Enclosing the natural occupation numbers of 3-chlorophenol

3-Chlorophenol, C₆H₅ClO, is the planar ring C(OH)–CH–C(Cl)–CH–CH–CH, numbered 1 to 6 in that order, with O7 on C1 and Cl8 on C3. The ring atoms lie on a circle in the yz plane, with z pointing from its centre to C1 and numbers increasing from +z towards +y, and outside bonds are radial (120° angles within substituents, O–H turned towards the next ring atom). It has C1–C2 = 1.41, C2–C3 = 1.40, C3–C4 = 1.40, C4–C5 = 1.40, C5–C6 = 1.40, C6–C1 = 1.40, C1–O7 = 1.35, C3–Cl8 = 1.75, O–H = 0.97 and C–H = 1.09 Å. Ĥ is the Coulomb Hamiltonian of 10 π electrons (56 more are frozen) in 8 orbitals: π₁² π₂² π₃² π₄² π₅² of Hartree–Fock (RHF) in cc-pVDZ, and the 3 virtual π combinations closest to the STO-3G space. Its rounded integrals define a finite-basis problem, not the continuum one. Energies are in mEh, with totals counted from E(RHF) = −764.502 Eh. The Fock levels are π₁ −600 (60% on O7), π₂ −528 (38% on Cl8), π₃ −456 (47% on Cl8), π₄ −344 (35% on C2), π₅ −320 (31% on C4), π₆ 216 (28% on C3), π₇ 231 (35% on C1) and π₈ 446 (18% each on C1 and C6). Percentages are uncertified weights of orbitals on atoms and, below, of vectors in excitations i → a of the RHF determinant (only the largest are listed).

ψ is the lowest of 1176 ¹A′ states (in Cs), and n₁ ≥ … ≥ n₈ are the eigenvalues of its spin-summed one-electron density matrix. Given sharp floors L under its energy and β under the next level, bound them from the energies E and occupations of trial states φ: the normalized Møller–Plesset wavefunctions through a given order. Bounds are rounded outwards. Widths are taken from the printed bounds; other table entries, intermediate steps and diagnostics use unrounded values.

As an exception, sums of occupations come from their rounded bounds. The margin (±) from Weyl's inequality is rounded up.

The second ¹A′ level (42% π₅ → π₆), rounded down, is β = 169. A verified Cholesky factorization of Ĥ − β plus a rank-one term proves that only ψ lies below it (this step needs the whole matrix, and is not timed below). A converged Temple bound gives L ≈ −66.584. By Eckart, the angle between φ and ψ has sin²θ ≤ (E − L)/(β − L). Half of any orbital's occupation is a probability, sin²α, and no measurement separates two states by more than their angle, so α moves by at most θ. By min–max this holds for each n_k.

Order 2 lies 4.6035 above L, so θ ≤ arcsin √(4.6035/235.584) ≈ 0.1403. Its n₆ = 0.0474 has α = 0.1545, so ψ's lies between 2 sin²(0.1545 − θ) and 2 sin²(0.1545 + θ), in [0.0004, 0.1689]. Its n₅ = 1.9552 has α = 1.4206, so ψ's lies between 2 sin²(1.4206 − θ) and 2 sin²(1.4206 + θ), in [1.835, 2]. Weyl's inequality with the trace distance gives only n₆ = 0.0474 ± 0.280, which does not even prove it positive. The last column divides by the uncertified true n₆ = 0.0799.
φ | dimension | ms to find φ | E − L | θ ≤ | true θ (uncertified) | n₅ of φ | of ψ | n₆ of φ | of ψ | width/n₆
RHF | 1 | <0.1 | 66.6 | 0.561 | 0.31 | 2 | [1.434, 2] | 0 | [0, 0.566] | 7.1
order 1 | 136 | 2 | 14.8 | 0.254 | 0.16 | 1.9749 | [1.744, 2] | 0.0262 | [0, 0.260] | 3.3
order 2 | 901 | 4 | 4.60 | 0.141 | 0.089 | 1.9552 | [1.835, 2] | 0.0474 | [0.0004, 0.1689] | 2.1
order 3 | 1176 | 6 | 1.45 | 0.0786 | 0.049 | 1.9421 | [1.878, 1.983] | 0.0610 | [0.018, 0.127] | 1.4
order 4 | 1176 | 9 | 0.438 | 0.0432 | 0.027 | 1.9336 | [1.899, 1.961] | 0.0695 | [0.041, 0.105] | 0.80
order 6 | 1176 | 13 | 0.0327 | 0.0118 | 0.0068 | 1.9256 | [1.916, 1.935] | 0.0773 | [0.068, 0.087] | 0.24
order 8 | 1176 | 17 | 0.00168 | 0.00268 | 0.0013 | 1.9234 | [1.9213, 1.9255] | 0.0795 | [0.0774, 0.0816] | 0.053

With order 8's θ ≤ 0.00268:
occupation | φ's natural orbital | in φ | α | in ψ
n₁ | 48% π₃ | 1.9997 | 1.5591 | [1.99958, 1.99984]
n₂ | 73% π₁ | 1.9989 | 1.5477 | [1.99866, 1.99917]
n₃ | 43% π₃ | 1.9663 | 1.4407 | [1.9649, 1.9677]
n₄ | 60% π₅ | 1.9248 | 1.3757 | [1.9227, 1.9269]
n₅ | 58% π₄ | 1.9234 | 1.3738 | [1.9213, 1.9255]
n₆ | 100% π₆ | 0.0795 | 0.2007 | [0.0774, 0.0816]
n₇ | 100% π₇ | 0.0753 | 0.1953 | [0.0733, 0.0774]
n₈ | 100% π₈ | 0.0320 | 0.1268 | [0.0306, 0.0334]

The weak occupations, from n₆ on, add up to [0.181, 0.193], while 10 less the others gives [0.180, 0.193]. Between 0.02 and 1.98, a common rule for choosing active orbitals, lie n₃ to n₈, and provably no others. Lowering L by 0.1 would widen n₆ to [0.064, 0.097], by 1 to [0.036, 0.139] and by 10 to [0, 0.309].